Casimir bounds for Fe₆Mn as a centred wheel with 6 spokes

Sites 1…6 are Fe³⁺ (s = 5/2); site 7 is Mn²⁺ (s = 5/2). H = Σ J Sᵢ·Sⱼ over 12 bonds (model values, cm⁻¹):
J = 20 on 1–2, 1–6, 2–3, 3–4, 4–5, 5–6
J = 4 on 1–7, 2–7, 3–7, 4–7, 5–7, 6–7
Bound E₀, the lowest of its 279,936 energies, by splitting H into solvable pieces.

Bounds are rounded outwards (lower ones down, upper ones up). Gaps, the slack and its shares come from the printed numbers.

If H is a sum of pieces, E₀ is at least the sum of their lowest eigenvalues. S(A) sums the spins on the sites A, so S(A)² = Σ s(s+1) + 2Σ Sᵢ·Sⱼ. Two such spins of sizes a and b, coupled to c (written a ⊗ b → c), have S(A)·S(B) = [c(c+1) − a(a+1) − b(b+1)]/2. Images are under the 12 symmetries generated by (2 6)(3 5) and (1 2 3 4 5 6).

Minimizing each bond, E₀ ≥ −6×20×(5/2)×(5/2 + 1) − 6×4×(5/2)×(5/2 + 1) = −1260. That would need S₇·S(1…6) = −6×8.75 = −52.5, below its minimum −40.

A star is a site with some of its neighbours. A linear program shares the couplings among stars:
  4 S₁·S(2,6,7) ≥ −4×(5/2)×(15/2 + 1) = −85; likewise S₂·S(1,3,7), S₃·S(2,4,7), S₄·S(3,5,7), S₅·S(4,6,7) and S₆·S(1,5,7)
  6 S₁·S(2,6) ≥ −6×(5/2)×(5 + 1) = −90; likewise S₂·S(1,3), S₃·S(2,4), S₄·S(3,5), S₅·S(4,6) and S₆·S(1,5)
Pairs in several pieces get their full J: 2×6 + 2×4 = 20 on 1–2 (and pairs equivalent by symmetry). So E₀ ≥ −6×85 − 6×90 = −1050. No weights do better: ⟨Sᵢ·Sⱼ⟩ = −7.5 on 1–2, 1–6, 2–3, 3–4, 4–5, 5–6; −6.25 on 1–7, 2–7, 3–7, 4–7, 5–7, 6–7 obeys all such inequalities at this energy. But it makes S(1,2,7)² = 26.25 + 2×(−7.5 − 2×6.25) = −13.75, below its minimum 0.75.

Adding triangles:
  9 S₁·S(2,6) ≥ −9×(5/2)×(5 + 1) = −135; likewise S₂·S(1,3), S₃·S(2,4), S₄·S(3,5), S₅·S(4,6) and S₆·S(1,5)
  S(1,2,7)² ≥ (1/2)×(3/2) = 0.75; likewise S(1,6,7)², S(2,3,7)², S(3,4,7)², S(4,5,7)² and S(5,6,7)²
Pairs in several pieces get their full J: 2×9 + 2 = 20 on 1–2; 2×2 = 4 on 1–7 (and pairs equivalent by symmetry). Subtract the squares' s(s+1) terms, 18×8.75 = 157.5. So E₀ ≥ −6×135 + 6×0.75 − 157.5 = −963. Bicliques such as S(1,3)·S(2,7) gain nothing.

S(A)², S(B)² and S(A)·S(B) commute, so mixed pieces are solvable too, bonded or not:
  4 S₇·S(1…6) + 5.8 S(1…6)² is least at 5/2 ⊗ 1 → 3/2: 4×(−3.5) + 5.8×2 = −2.4
  −5.8 S₁·S(3,4,5) + 2.1 S(3,4,5)² is least at 5/2 ⊗ 5/2 → 5: −5.8×6.25 + 2.1×8.75 = −17.875 [6 images]
  −4.2 S₁·S₃ ≥ −4.2×(5/2)×(5/2) = −26.25; likewise S₁·S₅, S₂·S₄, S₂·S₆, S₃·S₅ and S₄·S₆
Pairs in several pieces get their full J: 11.6 + 2×4.2 = 20 on 1–2; 11.6 + 4.2 − 4.2 − 2×5.8 = 0 on 1–3; 11.6 − 2×5.8 = 0 on 1–4 (and pairs equivalent by symmetry). Subtract the squares' s(s+1) terms, 72.6×8.75 = 635.25. So E₀ ≥ −2.4 − 6×17.875 − 6×26.25 − 635.25 = −902.4.

Any state's mean energy bounds E₀ from above. A collinear state with 2, 4, 6 down frustrates 1–7, 3–7, 5–7 and gives −6×125 − 3×25 + 3×25 = −750. In a coupled state Sᵢ acts as gᵢS(A) (projection theorem), with g = 1 at first. Joining A to B adds the energy K times the product S(A)·S(B), where K = Σ J gᵢgⱼ over the bonds between them:
  Align S(1,3) to 5: g = 1/2.
  Align S(4,6) to 5: g = 1/2.
  S(4,6) with S₅, 5 ⊗ 5/2 → 5/2: product (8.75 − 30 − 8.75)/2 = −15, K = 2×20×(1/2) = 20, energy −300; g scales by (30 − 15)/8.75 = 12/7 and −5/7.
  S₂ with S(4,5,6), 5/2 ⊗ 5/2 → 5: product (30 − 8.75 − 8.75)/2 = 6.25, K = 0, energy 0; g scales by 1/2 and 1/2.
  S(1,3) with S(2,4,5,6), 5 ⊗ 5 → 0: product (0 − 30 − 30)/2 = −30, K = 2×20×(1/2)×(1/2) + 2×20×(3/7)×(1/2) = 130/7, energy −3900/7.
So E₀ ≤ −300 − 3900/7 = −6000/7, with S = 5/2 carried by S₇.

method | certified E₀ | relative gap to −878.86
12 bonds | ≥ −1260.00 | 43%
+ 81 stars | ≥ −1050.00 | 19%
+ 6 triangles | ≥ −963.00 | 9.6%
+ 6 bicliques | ≥ −963.00 | 9.6%
13 pieces as above | ≥ −902.40 | 2.7%
SDP, ⟨O†O⟩ ≥ 0 for O linear in the spins (4 moments, <0.1 s) | ≥ −1055.26 | 20%
SDP, O quadratic (34 moments, <0.1 s) | ≥ −882.26 | 0.39%
collinear | ≤ −750.00 | 15%
coupled | ≤ −857.14 | 2.5%
matrix-product state (80 multiplets kept, S = 3/2, 2 s) | ≤ −878.86 | 0

Uncertified ⟨Sᵢ·Sⱼ⟩, averaged over images, in the matrix-product state (coupled state in brackets): −7.21 (−7.14) on 1–2, −0.58 (0.00) on 1–7. The last split's slack, −878.86 + 902.4 = 23.54, divides among its pieces by how far their means in that state (from unrounded correlations) exceed their minima:
piece | mean | minimum | share with images
−5.8 S₁·S(3,4,5) + 2.1 S(3,4,5)² | −15.5 | −17.875 | 61%
−4.2 S₁·S₃ | −24.7 | −26.25 | 40%
4 S₇·S(1…6) + 5.8 S(1…6)² | −2.4 | −2.4 | 0%
Rounding makes the shares total 101%.